From density inequalities to an energy bound: Hf⁶⁰⁺

Hf⁶⁰⁺ (magnesium-like hafnium) has 12 electrons and a fixed nucleus, with H = Σᵢ(−½∇ᵢ² − 72/rᵢ) + W (continuum, nonrelativistic, atomic units), where W sums 1/rᵢⱼ over 66 pairs. A state with density ρ has kinetic energy T ≥ K∫ρ^(5/3) with K = 2.235 (Lieb–Thirring, with Frank, Hundertmark, Jex and Nam's constant), and ⟨W⟩ ≥ D(ρ) − C∫ρ^(4/3) with C = 1.68 (Lieb–Oxford), where D is the Hartree energy. Use them to bound Hf⁶⁰⁺'s lowest energy E.

Bounds are rounded outwards (lower ones down, upper ones up). Gaps and percentages come from the printed numbers.

The Hartree–Fock determinant [Ne] 3s² ¹S gives E ≤ −10204. It has T = 10205 against K∫ρ^(5/3) = 7429, and a repulsion 128 below its Hartree energy against the allowance C∫ρ^(4/3) = 269 (ρ spherically averaged). So Lieb–Thirring gives away 2776, or 27% of T, and Lieb–Oxford 141.

Without W, Lieb–Thirring gives E ≥ −1.471 × 72² × 12^(1/3) ≥ −17459, where the exact shells give −72²(2/2 + 8/8 + 2/18) ≥ −10944. To keep W, use D(ρ) ≥ ∫Vρ − D(σ), which drops D(ρ − σ) ≥ 0. Here σ is a sum of Gaussians of charges q and radii a, with the potential V = Σq erf(r/a)/r. Then E ≥ 12μ − D(σ) + ∫min[Kρ^(5/3) − Cρ^(4/3) − (72/r − V + μ)ρ], minimized over ρ at each point. With (q, a) = (0.11, 0.0017), (0.69, 0.0081), (2.7, 0.025), (8.5, 0.066) and μ = −380, E ≥ −16637. That is still 5693 below the bare shells.

Instead, apply Lieb–Thirring only to a share ε of T, just to tame the concave term, and keep the rest exact. As f(ρ) = εKρ^(5/3) − Cρ^(4/3) ≥ −C²ρ/(4εK), that costs about εT + 12C²/(4εK) = 10205ε + 3.79/ε, which suggests ε ≈ 0.019. The full bound is best at ε = 0.019, which leaves 12 electrons in h = −0.4905∇² − 72/r + V − C²/(0.076K), a shift of about 16.6. Then (q, a) = (1.4, 0.013), (7.2, 0.057), (3.5, 0.15) gives D(σ) ≤ 864.1 (the unrounded sum of self-energies near 60.1, 363, 32.6 and cross terms near 195, 36.7, 177) and, per electron, the lower bounds 1s² −2424.4, 2s² −545.9, 2p⁶ −531.8, 3s² −238.8, so E ≥ −9609.0 − 864.1 ≥ −10474.

A better line under f is a tangent to its convex envelope g, taken at the local value of σ: f(ρ) ≥ g(σ) + g′(σ)(ρ − σ). For ε = 0.024, g = f above ρ = (C/(2εK))³ = 3840, where the determinant has about 3.1 electrons. Now h = −0.488∇² − 72/r + V + g′(σ), with (q, a) = (0.19, 0.0065), (1.3, 0.015), (7.2, 0.058), (3.3, 0.15). The tables give its terms at a few radii (adding V's parts as rounded), and then its filled levels beside the unscreened ones.

r | σ | V | g′(σ)
0.01 | 62600 | 18 + 85 + 139 + 25 = 267 | 52.0
0.02 | 17800 | 9 + 61 + 135 + 25 = 230 | 2.46
0.05 | 3310 | 4 + 26 + 112 + 24 = 166 | −13.2
0.1 | 452 | 2 + 13 + 71 + 22 = 108 | −13.2
0.2 | 29.7 | 0.9 + 6.5 + 36.0 + 15.5 = 58.9 | −13.2
0.5 | 0.00262 | 0.4 + 2.6 + 14.4 + 6.6 = 24.0 | −13.2

subshell | electrons | −72²/(1.952n²) | determinant's orbital energy | level ≥
1s | 2 | −2656 | −2411 | −2400.5
2s | 2 | −664 | −538 | −543.0
2p | 6 | −664 | −523 | −531.1
3s | 2 | −295 | −224 | −236.2

With D(σ) ≤ 856.1 (the unrounded sum of self-energies near 2.22, 44.9, 357, 29.0 and cross terms near 17.0, 26.4, 4.71, 176, 32.1, 167) and ∫[σg′(σ) − g(σ)] ≤ 43.8, E ≥ −9546.0 − 856.1 − 43.8 ≥ −10446. Other shares, with σ refitted, give:

ε | constant shift: E ≥ | tangent: E ≥ | gain
0.006 | −10770 | −10770 | none
0.01 | −10559 | −10557 | 2
0.05 | −10684 | −10496 | 188
0.1 | −11236 | −10640 | 596

Evaluating each step in the determinant splits the gap (uncertified):

step | constant, ε = 0.019 | tangent, ε = 0.024
Lieb–Oxford | 141.0 | 141.0
Lieb–Thirring on εT | 52.7 | 66.6
replacing f by a line | 71.9 | 31.3
D(ρ − σ) | 0.3 | 0.1
the rest (orbital relaxation, mesh and rounding) | 4.1 | 3.0

The pointwise, constant and tangent bounds miss the determinant by 63%, 2.6% and 2.4% of its energy. In the last, Lieb–Oxford causes 58% of the gap. The bound −10446 closes 67% of the bare shells' gap. Onsager's smearing, which needs no share of T, gives the best bound, E ≥ −10316. The pointwise, constant and tangent bounds took 0.5, 0.6 and 3 seconds, but the constant one started from the σ of Onsager's bound, which took 2.